Which types of cubic operator raise the lower bound

Example 1: alane, in cc-pVDZ

Alane (AlH₃, SMILES [AlH3]). Its nuclei are fixed at these points, in Å:
Al 0 0 0
H2 0 0 1.553
H3 1.345 0 −0.776
H4 −1.345 0 −0.776
We keep 6 electrons in 28 localized RHF/cc-pVDZ orbitals, and freeze 10 core electrons. Filled in Hartree–Fock: 1 = σ(Al–H2), 2 = σ(Al–H3), 3 = σ(Al–H4). Empty: 4 = py(Al), 5 = σ*(Al–H2), 6 = σ*(Al–H3), 7 = σ*(Al–H4). Outer (empty, and beyond the valence shells): 8–16 = s, px, py, pz, dxy, dyz, dz², dxz, dx²−y² on Al; 17–20 = s, px, py, pz on H2; 21–24 = s, px, py, pz on H3; 25–28 = s, px, py, pz on H4.

H is the Hamiltonian in these orbitals, defined by its integrals rounded to doubles, and E₀ is its lowest singlet energy, in this finite basis and not the continuum. Energies are in millihartree, measured from the Hartree–Fock energy, rounded to −243.63085 hartree. Hartree–Fock means the solution that our iterations reach, which need not be the lowest. Bounds are proved, rounding errors included, and other numbers are only computed. The bounds are rounded outwards, and the windows between them come from the printed numbers, as do percentages. A solve can stop short of its optimum, usually by under 0.1 millihartree, so two solves of the same program can differ slightly.

A lower bound L comes from a semidefinite program that writes H − L as a sum of squares, plus terms that vanish at this electron number and spin. The P, Q and G conditions supply the squares O†O in which O is a sum of terms a_p a_q (P), of terms a†_p a†_q (Q), or of terms a†_p a_q and a constant (G). The T2′ condition supplies (C + u)†(C + u) + (C + v)(C + v)†, whose three-body parts cancel. Here C is a sum of cubic terms a†_p a_q a_r, and u and v are sums of single annihilators. We use the doublet part of T2′, in which C has spin ½ and is a sum of terms E_pq a_r, where E_pq = a†_p↑ a_q↑ + a†_p↓ a_q↓. The dual program minimizes the energy over one- and two-electron density matrices that give the vanishing terms a zero mean and no allowed square a negative one. No real state need have these relaxed density matrices. A square's mean is a quadratic form in its coefficients, so each condition says that this form's matrix has no negative eigenvalue. To write it, we normal-order the terms with respect to Hartree–Fock, and count distinct products of spin-orbital operators as orthonormal.

An upper bound comes from a trial state, for which we try two or more choices of orbitals and starting point, suggested by a rough solve with T2′, and keep the most promising. Apart from the bound, we compute the state's second-order perturbation correction, from a random sample of its terms if there are too many to sum.

A selected-CI trial state of about 500,000 determinants in natural orbitals gives E₀ ≤ −102.50, and second-order perturbation theory would lower its energy by 0.01. P, Q and G give E₀ ≥ −110.09, so the window between the bounds is 7.59 wide.

The whole T2′ matrix has rows for 28³ = 21952 index triples pqr. It gives E₀ ≥ −102.69, a window of 0.19. We now build it up by type, with u and v ranging over all orbitals. We sort the orbitals into classes: d = 12–16 (outer d or f); f = 1–3 (filled); e = 4–7 (empty valence); o = 8–11, 17–28 (other outer). A pattern such as o†do stands for the terms a†_p a_q a_r with p in o, one of q and r in d and the other in o, and ∗ is any orbital. Each round tries adding each of several patterns, and keeps the one that gains most per new triple. We stop after 11 rounds, or sooner if we have 94% of the whole matrix's gain or fewer than three candidates.

Before trying a change, we find the lowest and the fifth-lowest eigenvalue of the enlarged T2′ matrix at the present relaxed density matrices, in thousandths. A negative eigenvalue is a violation, and any above −0.05 is shown as 0.

We consider the patterns with at most one ∗. A round's candidates are all those that would add something, counting as one any that would add the same triples. If that makes 20 or more, we cut them down to those that would add at least 10% to our triples. If there are more than twelve candidates, we make a quick estimate of the lowest eigenvalue with each, and try the seven with the lowest ratio of that to (new triples)^0.6, and four others at random.

Round 1. We try 11 of the 66 candidates.
pattern | new triples | lowest eigenvalue | fifth
f†ff | 27 | −1.5 | 0
f†f∗ | 477 | −2.5 | 0
e†df | 120 | 0 | 0
e†ff | 36 | −2.8 | 0
e†fe | 96 | −0.8 | −0.1
e†f∗ | 636 | −3.2 | −1.1
∗†dd | 700 | 0 | 0
∗†ff | 252 | −4.4 | −0.4
∗†fe | 672 | −1.4 | −0.9
∗†eo | 3584 | 0 | 0
∗†oo | 7168 | 0 | 0
Gains (here and below, from the unrounded bounds), largest first: ∗†ff 2.2, e†f∗ 0.47, e†ff 0.34, ∗†fe 0.07, f†f∗ 0.03, e†fe 0.01, f†ff 0.00, e†df 0.00, ∗†dd 0.00, ∗†eo 0.00, ∗†oo 0.00.
We add e†ff, which makes 36 triples and gives E₀ ≥ −109.75, a window of 7.25.

Round 2, with e†ff. We try 11 of the 65 candidates.
pattern | new triples | lowest eigenvalue | fifth
d†ff | 45 | −1.2 | 0
d†o∗ | 3200 | −0.8 | 0
f†dd | 75 | 0 | 0
f†ff | 27 | −2.3 | 0
f†fe | 72 | −1.3 | 0
f†f∗ | 477 | −3.4 | −0.7
e†d∗ | 1020 | −0.7 | 0
e†ee | 64 | −1.9 | −0.1
∗†df | 840 | −0.5 | 0
∗†ff | 216 | −2.9 | −0.4
∗†ee | 448 | −2.9 | −0.5
Gains, largest first: ∗†ff 1.8, f†f∗ 0.78, ∗†ee 0.56, d†ff 0.37, f†fe 0.34, d†o∗ 0.29, f†ff 0.26, e†ee 0.21, e†d∗ 0.12, ∗†df 0.12, f†dd 0.00.
We add f†ff, which makes 63 triples and gives E₀ ≥ −109.49, a window of 6.99.

Round 3, with e†ff and f†ff. We try 11 of the 64 candidates.
pattern | new triples | lowest eigenvalue | fifth
d†ff | 45 | −1.3 | 0
f†do | 480 | −0.1 | 0
f†fe | 72 | −1.5 | 0
f†ee | 48 | −2.7 | 0
f†e∗ | 624 | −5.2 | −0.6
e†dd | 100 | 0 | 0
e†d∗ | 1020 | −0.7 | 0
e†fe | 96 | −3.1 | −0.7
e†ee | 64 | −2.0 | −0.3
o†eo | 2048 | −0.5 | 0
∗†ff | 189 | −2.7 | −0.4
Gains, largest first: ∗†ff 1.5, f†e∗ 0.66, d†ff 0.49, f†fe 0.38, e†ee 0.23, o†eo 0.22, e†fe 0.15, e†d∗ 0.13, f†ee 0.07, f†do 0.01, e†dd 0.01.
We add d†ff, which makes 108 triples and gives E₀ ≥ −109.00, a window of 6.50.

Round 4, with e†ff, f†ff and d†ff. We try 11 of the 62 candidates.
pattern | new triples | lowest eigenvalue | fifth
f†fe | 72 | −1.6 | 0
f†fo | 288 | −0.2 | 0
f†ee | 48 | −2.7 | 0
f†e∗ | 624 | −5.1 | −0.6
f†oo | 768 | −0.4 | 0
e†fe | 96 | −3.0 | −0.5
e†f∗ | 600 | −3.8 | −0.9
e†ee | 64 | −1.4 | −0.1
e†e∗ | 832 | −3.2 | −0.9
o†o∗ | 10240 | −1.2 | −0.4
∗†fe | 672 | −4.0 | −1.6
Gains, largest first: o†o∗ 1.1, ∗†fe 0.90, f†e∗ 0.68, e†e∗ 0.49, f†fe 0.40, e†f∗ 0.37, e†ee 0.23, e†fe 0.18, f†fo 0.09, f†ee 0.08, f†oo 0.02.
We add f†fe, which makes 180 triples and gives E₀ ≥ −108.61, a window of 6.11.

Round 5, with e†ff, f†ff, d†ff and f†fe. We try 11 of the 61 candidates.
pattern | new triples | lowest eigenvalue | fifth
f†ee | 48 | −2.6 | 0
f†e∗ | 552 | −4.9 | 0
f†o∗ | 1920 | −2.0 | 0
e†df | 120 | −0.5 | 0
e†fe | 96 | −2.6 | −0.1
e†f∗ | 600 | −3.5 | −0.6
o†ff | 144 | −1.5 | −0.4
o†eo | 2048 | −0.6 | −0.1
∗†dd | 700 | −0.3 | −0.1
∗†fe | 600 | −3.5 | −0.8
∗†ee | 448 | −2.8 | −0.4
Gains, largest first: o†ff 1.2, ∗†ee 0.61, ∗†fe 0.50, o†eo 0.45, e†f∗ 0.40, f†e∗ 0.29, f†o∗ 0.21, e†fe 0.21, ∗†dd 0.19, f†ee 0.08, e†df 0.05.
We add o†ff, which makes 324 triples and gives E₀ ≥ −107.45, a window of 4.95.

Round 6, with e†ff, f†ff, d†ff, f†fe and o†ff. We try 11 of the 60 candidates.
pattern | new triples | lowest eigenvalue | fifth
d†fe | 120 | −1.0 | −0.2
f†ee | 48 | −2.9 | 0
f†e∗ | 552 | −4.8 | −0.1
f†o∗ | 1920 | −1.7 | −0.1
e†fe | 96 | −2.7 | −0.2
e†fo | 384 | −1.1 | −0.1
e†f∗ | 600 | −3.4 | −0.6
e†o∗ | 2560 | −1.2 | −0.1
o†o∗ | 10240 | −1.1 | −0.2
∗†fe | 600 | −3.4 | −0.7
∗†ee | 448 | −3.0 | −0.3
Gains, largest first: ∗†fe 1.1, e†f∗ 0.79, o†o∗ 0.68, e†fe 0.52, e†o∗ 0.46, ∗†ee 0.34, f†e∗ 0.30, d†fe 0.28, e†fo 0.27, f†o∗ 0.16, f†ee 0.11.
We add e†fe, which makes 420 triples and gives E₀ ≥ −106.93, a window of 4.43.

Round 7, with e†ff, f†ff, d†ff, f†fe, o†ff and e†fe. We try 11 of the 59 candidates.
pattern | new triples | lowest eigenvalue | fifth
d†fe | 120 | −0.5 | −0.2
f†ee | 48 | −0.5 | −0.1
f†e∗ | 552 | −2.4 | −0.1
e†df | 120 | −0.3 | 0
e†d∗ | 1020 | −0.3 | −0.1
e†fo | 384 | −0.8 | −0.1
e†f∗ | 504 | −1.0 | −0.1
e†ee | 64 | −0.3 | −0.1
o†fe | 384 | −0.6 | −0.2
o†oo | 4096 | −0.1 | −0.1
∗†fe | 504 | −1.1 | −0.3
Gains, largest first: ∗†fe 0.62, o†fe 0.33, d†fe 0.31, f†e∗ 0.31, e†f∗ 0.28, e†d∗ 0.27, e†fo 0.22, o†oo 0.13, e†ee 0.09, f†ee 0.08, e†df 0.08.
We add d†fe, which makes 540 triples and gives E₀ ≥ −106.61, a window of 4.11.

Round 8, with e†ff, f†ff, d†ff, f†fe, o†ff, e†fe and d†fe. We try 11 of the 56 candidates.
pattern | new triples | lowest eigenvalue | fifth
d†eo | 640 | −0.1 | −0.1
f†eo | 384 | −0.6 | 0
f†e∗ | 552 | −1.9 | −0.1
f†o∗ | 1920 | −1.8 | 0
e†dd | 100 | 0 | 0
e†de | 160 | −0.1 | 0
e†fo | 384 | −0.7 | 0
e†f∗ | 504 | −0.9 | −0.1
e†ee | 64 | −0.3 | 0
o†fe | 384 | −0.5 | −0.1
o†f∗ | 2400 | −1.6 | −0.3
Gains, largest first: o†f∗ 1.2, f†o∗ 0.40, o†fe 0.33, f†e∗ 0.32, e†f∗ 0.31, e†fo 0.24, d†eo 0.15, e†de 0.13, e†ee 0.10, f†eo 0.09, e†dd 0.03.
We add e†ee, which makes 604 triples and gives E₀ ≥ −106.52, a window of 4.02.

Round 9, with e†ff, f†ff, d†ff, f†fe, o†ff, e†fe, d†fe and e†ee. We try 11 of the 55 candidates.
pattern | new triples | lowest eigenvalue | fifth
d†dd | 125 | 0 | 0
d†de | 200 | −0.1 | −0.1
f†f∗ | 378 | −0.1 | −0.1
f†eo | 384 | −0.6 | 0
f†e∗ | 552 | −1.9 | −0.1
f†o∗ | 1920 | −1.9 | 0
e†fo | 384 | −0.7 | 0
e†f∗ | 504 | −0.9 | −0.1
o†do | 2560 | −0.1 | 0
o†fo | 1536 | −1.2 | −0.2
o†f∗ | 2400 | −1.6 | −0.3
Gains, largest first: o†f∗ 1.2, o†fo 0.74, f†o∗ 0.42, e†f∗ 0.34, f†e∗ 0.33, e†fo 0.26, f†f∗ 0.18, d†de 0.14, o†do 0.13, f†eo 0.09, d†dd 0.06.
We add d†de, which makes 804 triples and gives E₀ ≥ −106.37, a window of 3.87.

Round 10, with e†ff, f†ff, d†ff, f†fe, o†ff, e†fe, d†fe, e†ee and d†de. We try 11 of the 52 candidates.
pattern | new triples | lowest eigenvalue | fifth
d†o∗ | 3200 | −0.4 | −0.2
f†eo | 384 | −0.6 | 0
f†e∗ | 552 | −1.7 | −0.1
f†o∗ | 1920 | −1.8 | 0
e†fo | 384 | −0.7 | 0
e†f∗ | 504 | −0.9 | −0.1
e†eo | 512 | −0.1 | 0
o†d∗ | 4080 | −0.4 | −0.2
o†fo | 1536 | −1.2 | −0.2
o†f∗ | 2400 | −1.6 | −0.3
o†o∗ | 10240 | −1.3 | −0.3
Gains, largest first: o†f∗ 1.2, o†o∗ 1.2, o†fo 0.74, o†d∗ 0.49, d†o∗ 0.38, f†o∗ 0.38, e†f∗ 0.35, f†e∗ 0.31, e†fo 0.24, f†eo 0.09, e†eo 0.08.
We add e†f∗, which makes 1308 triples and gives E₀ ≥ −106.03, a window of 3.53.

Round 11, with e†ff, f†ff, d†ff, f†fe, o†ff, e†fe, d†fe, e†ee, d†de and e†f∗. We try 11 of the 45 candidates.
pattern | new triples | lowest eigenvalue | fifth
d†d∗ | 1075 | −0.2 | −0.1
f†do | 480 | −0.1 | 0
f†d∗ | 765 | −0.5 | −0.1
f†eo | 384 | −0.2 | 0
f†e∗ | 552 | −1.1 | −0.1
f†oo | 768 | −0.7 | 0
f†o∗ | 1920 | −1.5 | −0.1
o†fo | 1536 | −0.9 | −0.2
o†f∗ | 2400 | −1.3 | −0.3
∗†fo | 2304 | −1.0 | −0.3
∗†eo | 3584 | −0.3 | −0.2
Gains, largest first: o†f∗ 1.2, ∗†fo 0.93, o†fo 0.73, f†o∗ 0.51, ∗†eo 0.51, f†e∗ 0.29, d†d∗ 0.23, f†d∗ 0.21, f†oo 0.16, f†eo 0.07, f†do 0.03.
We add f†e∗, which makes 1860 triples and gives E₀ ≥ −105.74, a window of 3.24.

So 8.5% of the triples gain 4.35 of the possible 7.40, or 59%.

Example 2: [H₂Al···H···H]⁺ with H1 1.67 Å from Al and 1.17 Å from H5 (singlet), in 6-31G*

The definitions and methods carry over from above, with every symbol now referring to this example.

The reacting complex [H₂Al···H···H]⁺, with H1 1.67 Å from Al and 1.17 Å from H5, in a straight line. Its nuclei are fixed at these points, in Å:
H1 0 0 1.496
Al 0 0 −0.174
H3 0 1.345 −0.95
H4 0 −1.345 −0.95
H5 0 0 2.666
We keep 6 electrons in 21 localized RHF/6-31G* orbitals, and freeze 10 core electrons. Filled in Hartree–Fock: 1 = σ(Al–H1–H5), 2 = σ(Al–H3), 3 = σ(Al–H4). Empty: 4 = σ*(H1–Al), 5 = σ*(H1–H5), 6 = px(Al), 7 = σ*(Al–H3), 8 = σ*(Al–H4). Outer (empty, and beyond the valence shells): 9 = s on H1; 10–18 = s, px, py, pz, dxy, dyz, dz², dxz, dx²−y² on Al; 19 = s on H3; 20 = s on H4; 21 = s on H5.

Energies are in millihartree, measured from the Hartree–Fock energy, rounded to −243.80459 hartree.

A selected-CI trial state of about 200,000 determinants in natural orbitals gives E₀ ≤ −91.74, and second-order perturbation theory would lower its energy by less than 0.01. P, Q and G give E₀ ≥ −100.84, so the window between the bounds is 9.10 wide.

The whole T2′ matrix has rows for 21³ = 9261 index triples pqr. It gives E₀ ≥ −92.05, a window of 0.31. We now build it up by type, with u and v ranging over all orbitals. We sort the orbitals into classes: c = 1, 5 (most correlated, with an occupation in the trial state more than 0.06 from Hartree–Fock's); f = 2, 3 (other filled); e = 4, 6–21 (other empty). A pattern such as e†ce stands for the terms a†_p a_q a_r with p in e, one of q and r in c and the other in e. Each round tries adding each of several patterns, and keeps the one that gains most.

We consider the patterns with a class for every index. A round's candidates are those that hold under 45% of all triples and would add something, counting as one any that would add the same triples. If that makes 20 or more, we cut them down to those that would add at least 10% to our triples, or at least 2% of all triples. If there are more than twelve candidates, we make a quick estimate of the lowest eigenvalue with each, and try the seven with the lowest estimates, and four others at random.

Round 1. We try 11 of the 17 candidates.
pattern | new triples | lowest eigenvalue | fifth
c†cc | 8 | 0 | 0
c†ce | 136 | 0 | 0
c†fe | 136 | 0 | 0
f†cc | 8 | 0 | 0
f†ce | 136 | 0 | 0
f†ee | 578 | −0.9 | 0
e†cc | 68 | 0 | 0
e†cf | 136 | 0 | 0
e†ce | 1156 | −0.1 | 0
e†ff | 68 | −0.5 | 0
e†fe | 1156 | −0.9 | −0.6
Gains (here and below, from the unrounded bounds), largest first: e†fe 0.20, e†ff 0.03, c†cc 0.00, c†ce 0.00, c†fe 0.00, f†cc 0.00, f†ce 0.00, f†ee 0.00, e†cc 0.00, e†cf 0.00, e†ce 0.00.
We add e†fe, which makes 1156 triples and gives E₀ ≥ −100.64, a window of 8.90.

Round 2, with e†fe. We try 11 of the 16 candidates.
pattern | new triples | lowest eigenvalue | fifth
c†cc | 8 | −1.1 | 0
c†cf | 16 | −0.9 | 0
c†ce | 136 | −0.7 | 0
c†ff | 8 | −0.1 | 0
c†fe | 136 | −0.5 | −0.1
c†ee | 578 | −1.7 | −0.2
f†cf | 16 | −1.1 | 0
f†fe | 136 | −0.3 | −0.1
f†ee | 578 | −3.0 | −0.8
e†ce | 1156 | −1.1 | −0.3
e†ff | 68 | −1.0 | −0.1
Gains, largest first: f†ee 0.79, e†ce 0.43, c†ee 0.26, e†ff 0.23, c†ce 0.16, c†cc 0.11, f†cf 0.10, f†fe 0.07, c†fe 0.06, c†cf 0.04, c†ff 0.01.
We add f†ee, which makes 1734 triples and gives E₀ ≥ −99.85, a window of 8.11.

Round 3, with e†fe and f†ee. We try 11 of the 15 candidates.
pattern | new triples | lowest eigenvalue | fifth
c†cc | 8 | −2.5 | 0
c†cf | 16 | −1.6 | 0
c†ce | 136 | −1.3 | −0.1
c†ff | 8 | −0.1 | 0
c†ee | 578 | −1.4 | −0.2
f†cf | 16 | −1.7 | −0.1
f†ce | 136 | −1.3 | −0.1
f†ff | 8 | −0.5 | 0
f†fe | 136 | −0.8 | −0.2
e†cf | 136 | −0.4 | −0.1
e†ce | 1156 | −1.6 | −0.7
Gains, largest first: e†ce 0.83, c†ee 0.43, c†cc 0.34, c†ce 0.33, f†ce 0.32, c†cf 0.22, f†fe 0.21, f†cf 0.20, f†ff 0.20, e†cf 0.15, c†ff 0.01.
We add e†ce, which makes 2890 triples and gives E₀ ≥ −99.02, a window of 7.28.

Round 4, with e†fe, f†ee and e†ce. We try 11 of the 14 candidates.
pattern | new triples | lowest eigenvalue | fifth
c†cc | 8 | −2.7 | −0.1
c†cf | 16 | −2.1 | −0.1
c†fe | 136 | −0.9 | −0.2
c†ee | 578 | −0.8 | −0.2
f†cc | 8 | −0.9 | −0.1
f†cf | 16 | −1.5 | −0.1
f†ce | 136 | −0.9 | −0.2
f†fe | 136 | −0.6 | −0.2
e†cc | 68 | −0.8 | −0.2
e†cf | 136 | −0.8 | −0.3
e†ff | 68 | −1.1 | −0.3
Gains, largest first: c†cc 0.78, c†ee 0.43, e†ff 0.42, f†ce 0.41, e†cc 0.38, e†cf 0.35, f†cf 0.34, c†cf 0.33, f†fe 0.27, f†cc 0.19, c†fe 0.17.
We add c†cc, which makes 2898 triples and gives E₀ ≥ −98.24, a window of 6.50.

Round 5, with e†fe, f†ee, e†ce and c†cc. We try 11 of the 13 candidates.
pattern | new triples | lowest eigenvalue | fifth
c†cf | 16 | −1.3 | −0.2
c†ce | 136 | −1.5 | −0.2
c†ff | 8 | −0.3 | 0
c†fe | 136 | −0.7 | −0.2
c†ee | 578 | −1.7 | −0.2
f†cf | 16 | −0.4 | 0
f†ce | 136 | −1.3 | −0.3
f†ff | 8 | −0.7 | −0.2
f†fe | 136 | −0.6 | −0.3
e†cf | 136 | −1.1 | −0.3
e†ff | 68 | −1.1 | −0.3
Gains, largest first: c†ee 0.81, c†ce 0.64, f†ce 0.63, e†cf 0.52, e†ff 0.50, c†cf 0.32, f†fe 0.31, f†ff 0.28, c†fe 0.25, c†ff 0.13, f†cf 0.06.
We add c†ee, which makes 3476 triples and gives E₀ ≥ −97.43, a window of 5.69.

Round 6, with e†fe, f†ee, e†ce, c†cc and c†ee.
pattern | new triples | lowest eigenvalue | fifth
c†cf | 16 | −1.0 | −0.1
c†ce | 136 | −2.5 | −0.2
c†ff | 8 | −0.4 | 0
c†fe | 136 | −0.8 | −0.2
f†cc | 8 | −0.2 | 0
f†cf | 16 | −0.3 | 0
f†ce | 136 | −1.3 | −0.3
f†ff | 8 | −0.9 | −0.2
f†fe | 136 | −0.6 | −0.3
e†cc | 68 | −0.8 | −0.2
e†cf | 136 | −0.8 | −0.2
e†ff | 68 | −1.3 | −0.3
Gains, largest first: c†ce 1.1, f†ce 0.60, e†ff 0.55, e†cc 0.52, e†cf 0.43, f†fe 0.32, c†cf 0.30, f†ff 0.28, c†fe 0.23, c†ff 0.10, f†cc 0.09, f†cf 0.05.
We add c†ce, which makes 3612 triples and gives E₀ ≥ −96.32, a window of 4.58.

Round 7, with e†fe, f†ee, e†ce, c†cc, c†ee and c†ce.
pattern | new triples | lowest eigenvalue | fifth
c†cf | 16 | −0.6 | −0.2
c†ff | 8 | −0.6 | 0
c†fe | 136 | −1.1 | −0.3
f†cc | 8 | −0.2 | 0
f†cf | 16 | −0.3 | 0
f†ce | 136 | −0.9 | −0.3
f†ff | 8 | −1.1 | −0.1
f†fe | 136 | −0.6 | −0.3
e†cc | 68 | −0.5 | −0.1
e†cf | 136 | −0.7 | −0.2
e†ff | 68 | −1.2 | −0.3
Gains, largest first: e†ff 0.57, f†ce 0.54, e†cf 0.40, c†cf 0.37, f†fe 0.34, f†ff 0.28, c†fe 0.24, e†cc 0.22, c†ff 0.06, f†cc 0.05, f†cf 0.05.
We add e†ff, which makes 3680 triples and gives E₀ ≥ −95.75, a window of 4.01.

Round 8, with e†fe, f†ee, e†ce, c†cc, c†ee, c†ce and e†ff.
pattern | new triples | lowest eigenvalue | fifth
c†cf | 16 | −0.8 | −0.2
c†ff | 8 | −0.9 | 0
c†fe | 136 | −1.1 | −0.2
f†cc | 8 | −0.2 | 0
f†cf | 16 | −0.3 | −0.1
f†ce | 136 | −0.9 | −0.3
f†ff | 8 | −1.5 | −0.2
f†fe | 136 | −0.7 | −0.2
e†cc | 68 | −0.3 | −0.1
e†cf | 136 | −0.7 | −0.2
Gains, largest first: e†cf 0.66, f†ce 0.56, f†ff 0.51, c†cf 0.48, f†fe 0.35, c†ff 0.28, c†fe 0.25, e†cc 0.24, f†cf 0.07, f†cc 0.06.
We add e†cf, which makes 3816 triples and gives E₀ ≥ −95.09, a window of 3.35.

Round 9, with e†fe, f†ee, e†ce, c†cc, c†ee, c†ce, e†ff and e†cf.
pattern | new triples | lowest eigenvalue | fifth
c†cf | 16 | −0.7 | −0.2
c†ff | 8 | −1.0 | 0
c†fe | 136 | −0.7 | −0.2
f†cc | 8 | −0.2 | 0
f†cf | 16 | −0.3 | −0.1
f†ce | 136 | −0.8 | −0.2
f†ff | 8 | −1.5 | −0.2
f†fe | 136 | −0.9 | −0.3
e†cc | 68 | −0.4 | −0.1
Gains, largest first: f†ff 0.63, c†cf 0.57, f†ce 0.46, f†fe 0.42, c†ff 0.36, e†cc 0.25, c†fe 0.24, f†cf 0.08, f†cc 0.05.
We add f†ff, which makes 3824 triples and gives E₀ ≥ −94.45, a window of 2.71.

Round 10, with e†fe, f†ee, e†ce, c†cc, c†ee, c†ce, e†ff, e†cf and f†ff.
pattern | new triples | lowest eigenvalue | fifth
c†cf | 16 | −0.7 | −0.1
c†ff | 8 | −0.7 | −0.1
c†fe | 136 | −0.8 | −0.3
f†cc | 8 | −0.3 | 0
f†cf | 16 | −0.4 | 0
f†ce | 136 | −0.9 | −0.2
f†fe | 136 | −0.4 | −0.1
e†cc | 68 | −0.3 | −0.1
Gains, largest first: f†ce 0.49, c†cf 0.38, c†ff 0.37, f†fe 0.27, c†fe 0.26, e†cc 0.25, f†cf 0.10, f†cc 0.05.
We add f†ce, which makes 3960 triples and gives E₀ ≥ −93.97, a window of 2.23.

Round 11, with e†fe, f†ee, e†ce, c†cc, c†ee, c†ce, e†ff, e†cf, f†ff and f†ce.
pattern | new triples | lowest eigenvalue | fifth
c†cf | 16 | −0.6 | −0.2
c†ff | 8 | −0.5 | −0.1
c†fe | 136 | −0.7 | −0.2
f†cc | 8 | −0.3 | 0
f†cf | 16 | −0.6 | 0
f†fe | 136 | −0.5 | −0.1
e†cc | 68 | −0.3 | −0.1
Gains, largest first: c†cf 0.38, c†ff 0.31, f†fe 0.30, c†fe 0.29, e†cc 0.24, f†cf 0.19, f†cc 0.07.
We add c†cf, which makes 3976 triples and gives E₀ ≥ −93.59, a window of 1.85.

So 43% of the triples gain 7.25 of the possible 8.79, or 82%.